Three bosons on a ring with a barrier

Three bosons (ħ = m = 1) move in the continuum on a ring of circumference 16, with −8 ≤ x ≤ 8, in the potential v(x) = χ[−0.5, 0.5], where χ is 1 on its interval and 0 elsewhere. They have the Gaussian repulsion w(r) = 0.5 exp(−4r²) along the chord r = (16/π)|sin(πΔx/16)|. E is the lowest level without flux. What does a flux Φ of half a quantum do?

Bounds, including those on one-particle levels, are rounded outwards (lower ones down, upper ones up). Gaps come from the printed numbers.

The lowest one-particle levels are:
Φ | orbital | free wavenumber | energy to first order in v | certified at least
0 | 1 | 0 | 0 + 0.0625 | 0.0164
0 | 2, 3 | ±(1/8)π | 0.0771 + 0.0625 ± 0.0609 | 0.0784, 0.1482
0 | 4, 5 | ±(1/4)π | 0.3084 + 0.0625 ± 0.0563 | 0.3137, 0.4129
½ | 1, 2 | ±(1/16)π | 0.0193 + 0.0625 ± 0.0621 | 0.0196, 0.0658
Dropping w gives E ≥ 3 × 0.0164 = 0.0492.

A preliminary trial state gives E ≤ 0.13. Bazley's inequality w ≥ P[P(w + c)⁻¹P]⁻¹P − c holds for any projection P and shift c > 0. If P keeps the orbital products with energy under the cutoff 0.13 + 3c, all others stay at or above 0.13, and a finite matrix gives the bound. Projected singly, the pairs in the orbitals (1,1,1), even or odd under exchange, would trade means for harmonic means:
pair | number | ⟨w⟩ | 1/⟨1/(w + 0.02)⟩ − 0.02
(1,1) even | 3 | 0.038 | 0.003
First order is about 0.0492 + 3 × 0.038 ≈ 0.163. The cutoff 0.19 keeps four states and gives 0.060. The best trial state's main configurations in the first eight orbitals have these uncertified weights.
orbitals | energy | in that matrix's lowest state | in the best trial state
(1,1,1) | 3 × 0.0164 = 0.0492 | 0.9972 | 0.8699
(1,2,2) | 0.0164 + 2 × 0.0784 = 0.1732 | 0.0016 | 0.0602
(1,1,3) | 2 × 0.0164 + 0.1482 = 0.1810 | 0.0012 | 0.0512
(1,3,3) | 0.0164 + 2 × 0.1482 = 0.3128 | left out | 0.0081
(1,4,4) | 0.0164 + 2 × 0.3137 = 0.6438 | left out | 0.0027
(1,5,5) | 0.0164 + 2 × 0.4129 = 0.8422 | left out | 0.0013
(2,3,4) | 0.0784 + 0.1482 + 0.3137 = 0.5403 | left out | 0.0012
all others | – | under 0.0005 | 0.0054

Rayleigh–Ritz gives upper bounds, and gaps are relative to w's effect, 0.0768.
c | cutoff | states | lower | upper | gap | time
0.02 | 0.19 | 4 | 0.060 | 0.139 | 103% | 70 ms
0.1 | 0.43 | 11 | 0.083 | 0.136 | 69% | 50 ms
0.3 | 1.03 | 42 | 0.105 | 0.130 | 33% | 70 ms
0.7 | 2.23 | 131 | 0.1178 | 0.1275 | 13% | 0.10 s
1.5 | 4.63 | 374 | 0.1233 | 0.1265 | 4.2% | 0.17 s
3 | 9.13 | 1003 | 0.12526 | 0.12597 | 0.92% | 1.0 s
So 0.12526 ≤ E ≤ 0.12597. The trial state has ⟨Σw⟩ ≈ 0.0517 and largest natural occupations 2.826, 0.125, 0.035, 0.008.

The same method encloses the other state.
state | bound without w | main orbitals and weight | lower | upper | minus E
lowest level at Φ = ½ | 0.0588 | (1,1,1), 83% | 0.14153 | 0.14225 | [0.01556, 0.01699]
The flux raises the ground state by between 0.01556 and 0.01699.

Other repulsions give:
w | ground state at Φ = 0 | at Φ = ½ | shift
0.05 exp(−4r²) | [0.06025, 0.06030] | [0.07076, 0.07082] | [0.01046, 0.01057]
0.125 exp(−4r²) | [0.07466, 0.07488] | [0.08653, 0.08677] | [0.01165, 0.01211]
0.25 exp(−4r²) | [0.09464, 0.09528] | [0.10834, 0.10907] | [0.01306, 0.01443]
0.75 exp(−4r²) | [0.1459, 0.1486] | [0.1634, 0.1664] | [0.0148, 0.0205]